Two spinless fermions in a row of four wells, in one dimension

Two spinless fermions (ħ = m = 1) move in the continuum on the whole line, in the potential v(x) = −4 exp(−(x + 4.5)²) − 4 exp(−(x + 1.5)²) − 4 exp(−(x − 1.5)²) − 4 exp(−(x − 4.5)²). They have the softened dipolar repulsion w(r) = 2/(r² + 0.5625)^(3/2). E is the lowest level, and E′ the second level.

Bounds, including those on v and orbital energies, are rounded outwards (lower ones down, upper ones up). Tabulated gaps come from the printed numbers.

Cutting the line at ±8 with Neumann conditions can only lower E, and v ≥ −0.001 outside. With one or two particles out there, their repulsion dropped and the rest bounded as below, the energy is at least −2.838 − 0.001 = −2.839 or −2 × 0.001 = −0.002. So a lower bound for |x| < 8 holds on the whole line, up to −2.839.

Inside the cuts, orbitals 1 to 4 have energies of at least −2.8373, −2.8061, −2.7690, −2.7417. Dropping w gives E ≥ −2.8373 − 2.8061 = −5.6434.

A preliminary trial state gives E ≤ −5.61. Bazley's inequality w ≥ P[P(w + c)⁻¹P]⁻¹P − c holds for any projection P and shift c > 0. If P keeps the orbital products with energy under the cutoff −5.61 + c, all others stay at or above −5.61, and a finite matrix gives the bound. For the orbitals (1,2) alone, ⟨w⟩ ≈ 0.609 − 0.569 ≈ 0.040 would become 1/14.07 − 0.05 ≈ 0.021 at c = 0.05. The cutoff −5.56 keeps (1,2), (1,3), (1,4) and (2,3), where 1/(w + 0.05) ≈ [[14.074, 0, −1.664, 3.437], [0, 12.588, 0, 0], [−1.664, 0, 9.260, −2.164], [3.437, 0, −2.164, 13.821]]. From unrounded entries and orbital energies, H becomes [[−5.617, 0, 0.010, −0.018], [0, −5.577, 0, 0], [0.010, 0, −5.516, 0.015], [−0.018, 0, 0.015, −5.546]], which gives −5.623. The best trial state's main configurations in the first eight orbitals have these uncertified weights.
orbitals | energy | in that matrix's lowest state | in the best trial state
(1,2) | −2.8373 − 2.8061 = −5.6434 | 0.9255 | 0.8721
(2,3) | −2.8061 − 2.7690 = −5.5751 | 0.0597 | 0.0975
(1,4) | −2.8373 − 2.7417 = −5.5790 | 0.0148 | 0.0228
(3,4) | −2.7690 − 2.7417 = −5.5107 | left out | 0.0074
all others | – | under 0.0005 | 0.0002

Rayleigh–Ritz with walls at ±8 gives upper bounds, and gaps are relative to w's effect, 0.0237.
c | cutoff | Neumann states | lower | upper | gap | time
0.05 | −5.56 | 4 | −5.6225 | −5.6182 | 18% | 70 ms
2 | −3.61 | 14 | −5.61973 | −5.61953 | 0.84% | 80 ms
5 | −0.61 | 61 | −5.619666 | −5.619637 | 0.12% | 90 ms
10 | 4.39 | 164 | −5.6196612 | −5.6196536 | 0.032% | 0.15 s
So −5.6196612 ≤ E ≤ −5.6196536. Even without w, the enclosures of the orbital energies would leave a gap of 4.1×10⁻⁶. Removing one particle leaves one particle in [−2.83721, −2.83720], costing 2.7824436 to 2.7824612.

The same method encloses the other states.
state | bound without w (inside the cuts) | main orbitals and weight | lower | upper | minus E
second level | −5.6063 | (1,3), 79% | −5.5766211 | −5.5766141 | [0.0430325, 0.0430471]
third level | −5.5790 | (2,3), 60% | −5.543007 | −5.542994 | [0.0766466, 0.0766672]

Other repulsions give:
w | E | E′ − E
0.2/(r² + 0.5625)^(3/2) | [−5.63949, −5.63948] | [0.03841, 0.03843]
0.5/(r² + 0.5625)^(3/2) | [−5.63467, −5.63466] | [0.03987, 0.03989]
1/(r² + 0.5625)^(3/2) | [−5.62838, −5.62836] | [0.04139, 0.04142]
3/(r² + 0.5625)^(3/2) | [−5.61351, −5.61349] | [0.04434, 0.04438]